The Ising ferromagnet in a field on a two-dimensional net with coordination 5 and 7, from its Lee–Yang zeros

The infinite net has sites A, B, C and D in each cell (r₁,r₂). The bonds are A–A(0,1), A–B, A–D(−1,−1), A–D(−1,1), B–B(0,1), B–C(0,−1), B–C(0,1), C–C(0,1), C–D, C–D(0,−1), C–D(0,1), D–D(0,1) and their translates, where a bare letter means cell 0. Relative to all spins up, each bond of unlike spins has weight u = e^(−2βJ) = 2/3, and each down spin z = e^(−2βh) = 1/3. Bound p = lim (ln Z)/N per site.

Bounds are rounded outwards (lower ones down, upper ones up), and the table's gaps come from the printed numbers.

By Lee and Yang all zeros lie at z = e^(iθ), so p is the mean of g(x) = ½ ln(4/9 + (1/3)x) over x = 2 − 2cos θ in [0, 4], and g's derivatives alternate in sign. The cluster expansion p = Σ bₖzᵏ gives cₖ = ⟨cos kθ⟩ = −k bₖ, and then ⟨x⟩ = 2 − 2c₁, ⟨x²⟩ = 6 − 8c₁ + 2c₂, and so on.

A cell has two sites of coordination 5 and two sites of coordination 7, twelve bonds, four triangles and 20 four-rings. Expanding the density of down spins on Weitz's tree of self-avoiding walks gives, per cell of four sites:
4b₁ = 2u⁵ + 2u⁷, so c₁ = −208/2187
4b₂ = 3u⁸ + u¹² − 6u¹⁴, so c₂ ≈ −0.05210
4b₃ = 6u¹¹ − 4u¹³ + (20/3)u¹⁵ − 22u¹⁷ − 12u¹⁹ + (80/3)u²¹, so c₃ ≈ −0.03123
4b₄ = u¹² + 12u¹⁴ − (29/2)u¹⁶ + 46u¹⁸ − 134u²⁰ − 22u²² + (301/2)u²⁴ + 100u²⁶ − 140u²⁸, so c₄ ≈ −0.02456
4b₅ = 4u¹⁵ + 30u¹⁷ − 46u¹⁹ + 246u²¹ − 852u²³ + (992/5)u²⁵ + 1012u²⁷ + 374u²⁹ − 988u³¹ − 784u³³ + (4032/5)u³⁵, so c₅ ≈ −0.02092
4b₆ = u¹⁶ + 14u¹⁸ + 95u²⁰ − 99u²² + 853u²⁴ − 4514u²⁶ + 2885u²⁸ + 5734u³⁰ + 407u³² − 8548u³⁴ − (13007/3)u³⁶ + 6387u³⁸ + 6048u⁴⁰ − 4928u⁴², so c₆ ≈ −0.02008
The next cₖ are about −0.0197, −0.0197.

For k = 0, 1, …, the moments mₖ = ⟨xᵏ⟩ begin 1, 4790/2187, then about 6.65665, 22.2904, 78.1847, 281.801. The means of (4 − x)xᵏ begin 3958/2187, then about 2.10421, 4.33617, 10.9770, 30.9376. These means, and the rules and series below, use the unrounded cₖ.

A Gauss, Radau or Lobatto rule replaces the spectrum by a few weighted nodes with the same moments up to order K, fixing none, one or both ends of x's range as nodes. The others are the roots of a polynomial that is orthogonal under the weight which vanishes at those ends. The rule integrates a Hermite interpolant of g, whose remainder has one sign, so rules with a node at 0 give lower bounds and the others upper bounds.
K = 1: Lobatto gives 0.45245 g(0) + 0.54755 g(4) ≈ −0.1835 + 0.1575, so p ≥ −0.026.
   Gauss gives g(2.190), so p ≤ 0.081.
K = 2: Radau gives 0.2794 g(0) + 0.7206 g(3.039) ≈ −0.1133 + 0.1357, so p ≥ 0.022.
   Radau gives 0.63785 g(1.1627) + 0.3621 g(4) ≈ −0.0587 + 0.1042, so p ≤ 0.046.
K = 3: Lobatto gives 0.19717 g(0) + 0.52654 g(2.0607) + 0.27629 g(4) ≈ −0.07995 + 0.03249 + 0.07948, so p ≥ 0.0320.
   Gauss, from the roots of x² − 4.1465x + 2.4252, gives 0.4573 g(0.7046) + 0.5427 g(3.442) ≈ −0.08841 + 0.12614, so p ≤ 0.0378.
K = 4: Radau, from the roots of x² − 5.0693x + 5.2297, gives 0.1498 g(0) + 0.40895 g(1.4416) + 0.44123 g(3.6277) ≈ −0.06074 − 0.01595 + 0.11097, so p ≥ 0.0342.
   Radau, from the roots of x² − 3.141x + 1.256, gives 0.3514 g(0.4703) + 0.42840 g(2.6707) + 0.2202 g(4) ≈ −0.08940 + 0.06184 + 0.06335, so p ≤ 0.0358.

Gaps are relative to the last row's midpoint, p ≈ 0.0351.
K | p ≥ | p ≤ | gap/p
5 | 0.03486 | 0.03528 | 1.2%
6 | 0.03501 | 0.03514 | 0.37%
7 | 0.035063 | 0.035099 | 0.10%
8 | 0.035076 | 0.035088 | 0.034%
These rules and 8 exact moments took 4 s. Up to K = 1 the lower rules don't beat the trivial p ≥ 0. The cluster expansion begins with about 0.03170 + 0.002895 + 0.0003856 + 7.581×10⁻⁵ ≈ 0.03506. Over a range of z, until the bounds grow wide, K = 8 gives:
z | p ≥ | p ≤
1/10 | 0.009782 | 0.009783
1/4 | 0.025596 | 0.025598
1/3 | 0.035076 | 0.035088
1/2 | 0.05577 | 0.05615
3/4 | 0.087 | 0.101

The magnetization is M = ⟨(8/9)/(4/9 + (1/3)x)⟩. That function's derivatives have the opposite signs, so the K = 8 rules swap sides and give 0.92175 ≤ M ≤ 0.92194. Using only |cₖ| ≤ 1 beyond order 8 would leave a gap of 1.6×10⁻⁵ in p, 1.3 times the one in the row K = 8.